Order of two Bloch levels at A in a tetragonal lattice with space group P4/nmm

A particle in the infinite continuum has H = −∇² + V, with

V = −0.4 C₁ + 0.2 C₂ + 0.3 C₃
C₁ = sin x sin y
C₂ = sin x sin z + sin y sin z
C₃ = sin x sin y cos z

The coordinates are the phases bᵢ·r of the cell's reciprocal basis, so ∇² = ∂x² + ∂y² + 1.5∂z², with energies in units of ħ²b₁²/2m. Reciprocal vectors G = (h, j, l) have integer entries, and |G|² = h² + j² + 1.5l².

At Bloch vector k = (1/2, 1/2, 1/2), sector A is even under (x, y, z) → (y + π, −x, −z), and odd under (x, −y + π, z). Sector B is even under (x + π, y + π, −z) and (y, x, z), and odd under (−y + π, −x + π, z). Bound their lowest levels, E_A and E_B, and Δ = E_B − E_A.

Bounds are rounded outwards (lower ones down, upper ones up), and each term in a sum's upper bound is rounded up. Percentages, and bounds on Δ for this V, come from the printed numbers.

Term by term V ≥ −(0.4×1 + 0.2×2 + 0.3×1) = −1.1, and subdividing the cell proves V ≥ v = −0.901.

Sector A has symmetrized waves of kinetic energy 0.875, 2.875, 2.875, …, of which eight are needed.

function | kinetic energy t | mean square
f₁ = cos(x/2 + y/2) cos(z/2) + sin(x/2 − y/2) cos(z/2) | 0.875 | 1/2
f₂ = [sin(3x/2 + y/2) − cos(3x/2 − y/2) + sin(x/2 + 3y/2) + cos(x/2 − 3y/2)] sin(z/2) | 2.875 | 1
f₃ = [sin(3x/2 + y/2) − cos(3x/2 − y/2) − sin(x/2 + 3y/2) − cos(x/2 − 3y/2)] cos(z/2) | 2.875 | 1
f₄ = cos(x/2 + y/2) cos(3z/2) + sin(x/2 − y/2) cos(3z/2) | 3.875 | 1/2
f₅ = cos(3x/2 + 3y/2) cos(z/2) − sin(3x/2 − 3y/2) cos(z/2) | 4.875 | 1/2
f₆ = [sin(3x/2 + y/2) − cos(3x/2 − y/2) + sin(x/2 + 3y/2) + cos(x/2 − 3y/2)] sin(3z/2) | 5.875 | 1
f₇ = [sin(3x/2 + y/2) − cos(3x/2 − y/2) − sin(x/2 + 3y/2) − cos(x/2 − 3y/2)] cos(3z/2) | 5.875 | 1
f₈ = cos(3x/2 + 3y/2) cos(3z/2) − sin(3x/2 − 3y/2) cos(3z/2) | 7.875 | 1/2

C₁f₁ = −(1/4) f₁ − (1/4) f₃ − (1/4) f₅
C₂f₁ = (1/4) f₂ + (1/4) f₆
C₃f₁ = −(1/8) f₁ − (1/8) f₃ − (1/8) f₄ − (1/8) f₅ − (1/8) f₇ − (1/8) f₈
Vf₁ = 0.0625 f₁ + 0.05 f₂ + 0.0625 f₃ − 0.0375 f₄ + 0.0625 f₅ + 0.05 f₆ − 0.0375 f₇ − 0.0375 f₈

So f₁ has energy θ = 0.875 + 0.0625 = 0.9375, and squared couplings (after normalization) w₂ = 0.05²×2 = 0.005, w₃ = 0.0625²×2 = 0.0078125, w₄ = 0.0375² = 9/6400, w₅ = 0.0625² = 1/256, w₆ = 0.05²×2 = 0.005, w₇ = 0.0375²×2 = 0.0028125 and w₈ = 0.0375² = 9/6400. Orthogonal to f₁, H ≥ t + v ≥ 2.875 − 0.901 = 1.974. By the Schur complement, any E below 1.974 with Σ w/(t + v − E) ≤ θ − E is a lower bound. At E = 0.921 the sum is 0.0128125/1.053 + (9/6400)/2.053 + (1/256)/3.053 + 0.0078125/4.053 + (9/6400)/6.053 ≤ 0.0122 + 0.0007 + 0.0013 + 0.0020 + 0.0003 = 0.0165, and θ − E = 0.0165, so E_A ≥ 0.921. Temple's inequality, with variance Σw = 7/256 and the second level at least 1.974, gives 0.9375 − (7/256)/1.0365 ≥ 0.911. V averages 0.0625 in f₃, so f₁ + u f₃ has energy (0.9375 + 0.25 u + 5.875 u²)/(1 + 2 u²), and u = −0.031 gives E_A ≤ 0.934.

Sector B starts at t = 0.875, 2.875, 2.875, …, of which eight are needed.

function | t | mean square
g₁ = cos(x/2 + y/2) sin(z/2) | 0.875 | 1/4
g₂ = sin(3x/2 + y/2) cos(z/2) + sin(x/2 + 3y/2) cos(z/2) | 2.875 | 1/2
g₃ = cos(3x/2 − y/2) sin(z/2) + cos(x/2 − 3y/2) sin(z/2) | 2.875 | 1/2
g₄ = cos(x/2 + y/2) sin(3z/2) | 3.875 | 1/4
g₅ = cos(3x/2 + 3y/2) sin(z/2) | 4.875 | 1/4
g₆ = sin(3x/2 + y/2) cos(3z/2) + sin(x/2 + 3y/2) cos(3z/2) | 5.875 | 1/2
g₇ = cos(3x/2 − y/2) sin(3z/2) + cos(x/2 − 3y/2) sin(3z/2) | 5.875 | 1/2
g₈ = cos(3x/2 + 3y/2) sin(3z/2) | 7.875 | 1/4

C₁g₁ = −(1/4) g₁ + (1/4) g₃ − (1/4) g₅
C₂g₁ = (1/4) g₂ − (1/4) g₆
C₃g₁ = (1/8) g₁ − (1/8) g₃ − (1/8) g₄ + (1/8) g₅ + (1/8) g₇ − (1/8) g₈
Vg₁ = 0.1375 g₁ + 0.05 g₂ − 0.1375 g₃ − 0.0375 g₄ + 0.1375 g₅ − 0.05 g₆ + 0.0375 g₇ − 0.0375 g₈

Here θ = 0.875 + 0.1375 = 1.0125, and w₂ = 0.05²×2 = 0.005, w₃ = 0.1375²×2 = 0.0378125, w₄ = 0.0375² = 9/6400, w₅ = 0.1375² = 121/6400, w₆ = 0.05²×2 = 0.005, w₇ = 0.0375²×2 = 0.0028125 and w₈ = 0.0375² = 9/6400. E must stay below 2.875 − 0.901 = 1.974. At E = 0.96 the sum is 0.0428125/1.014 + (9/6400)/2.014 + (121/6400)/3.014 + 0.0078125/4.014 + (9/6400)/6.014 ≤ 0.0423 + 0.0007 + 0.0063 + 0.0020 + 0.0003 = 0.0516, and θ − E = 0.0525, so E_B ≥ 0.96. Temple's inequality, with variance Σw = 463/6400, gives 1.0125 − (463/6400)/0.9615 ≥ 0.937. V averages 0.1375 in g₃, so g₁ + u g₃ has energy (1.0125 − 0.55 u + 6.025 u²)/(1 + 2 u²), and u = 0.068 gives E_B ≤ 0.994.

So far 0.026 ≤ Δ ≤ 0.073, which already puts A lower. Now let P project on a sector's n functions of least kinetic energy, listed above or not. Ritz's upper bound ignores the rest. Schur's lower bound keeps the couplings to them, but lowers V to −0.901 among them. Aronszajn's lowers W = V + 0.901 ≥ 0 to WP(PWP)⁻¹PW, and also bounds the second level, which Temple's inequality needs.

sector | n | Ritz (upper) | Schur | Aronszajn | Temple | (upper − best lower)/splitting | time
A | 1 | 0.938 | 0.921 | 0.921 | 0.911 | 30% | 4 ms
A | 3 | 0.9307 | 0.9265 | 0.9265 | 0.9221 | 7.5% | 5 ms
A | 7 | 0.92765 | 0.92734 | 0.92735 | 0.92665 | 0.54% | 6 ms
A | 19 | 0.92738437 | 0.92738373 | 0.92738373 | 0.92737979 | 0.0011% | 5 ms
B | 1 | 1.013 | 0.961 | 0.963 | 0.937 | 90% | 5 ms
B | 3 | 0.9907 | 0.9812 | 0.9813 | 0.9735 | 17% | 4 ms
B | 7 | 0.98355 | 0.98318 | 0.98318 | 0.98238 | 0.66% | 4 ms
B | 19 | 0.9832320 | 0.9832286 | 0.9832286 | 0.9832109 | 0.0061% | 5 ms
B | 46 | 0.98322885 | 0.98322884 | 0.98322884 | 0.98322883 | 1.8×10⁻⁵% | 9 ms

Hence 0.05584447 ≤ Δ ≤ 0.05584512, and A is lower. Among all the levels at this k (uncertified), E_A is shared by bands 5 and 6 and E_B is shared by bands 7 and 8.

First-order perturbation theory gives Δ = 0.075. Second order gives 0.9375 − 0.0128125/2 − (9/6400)/3 − (1/256)/4 − 0.0078125/5 − (9/6400)/7 ≈ 0.927885 for A, which is provably too high, by about 0.90% of |Δ|. For B it gives 1.0125 − 0.0428125/2 − (9/6400)/3 − (121/6400)/4 − 0.0078125/5 − (9/6400)/7 ≈ 0.984135, which is provably too high, by about 1.6% of |Δ|.

By Hellmann–Feynman, ⟨C⟩ is a level's slope in that term's amplitude. The means in the converged states are uncertified, and the last column is proved.

term | mean in f₁ | in state A | in g₁ | in state B | Δ without the term
C₁ | −1/4 | −0.21 | −1/4 | −0.16 | [0.0746, 0.0747]
C₂ | 0 | −0.04 | 0 | −0.05 | [0.0563, 0.0564]
C₃ | −1/8 | −0.11 | 1/8 | 0.07 | [−0.000001, 0.000001]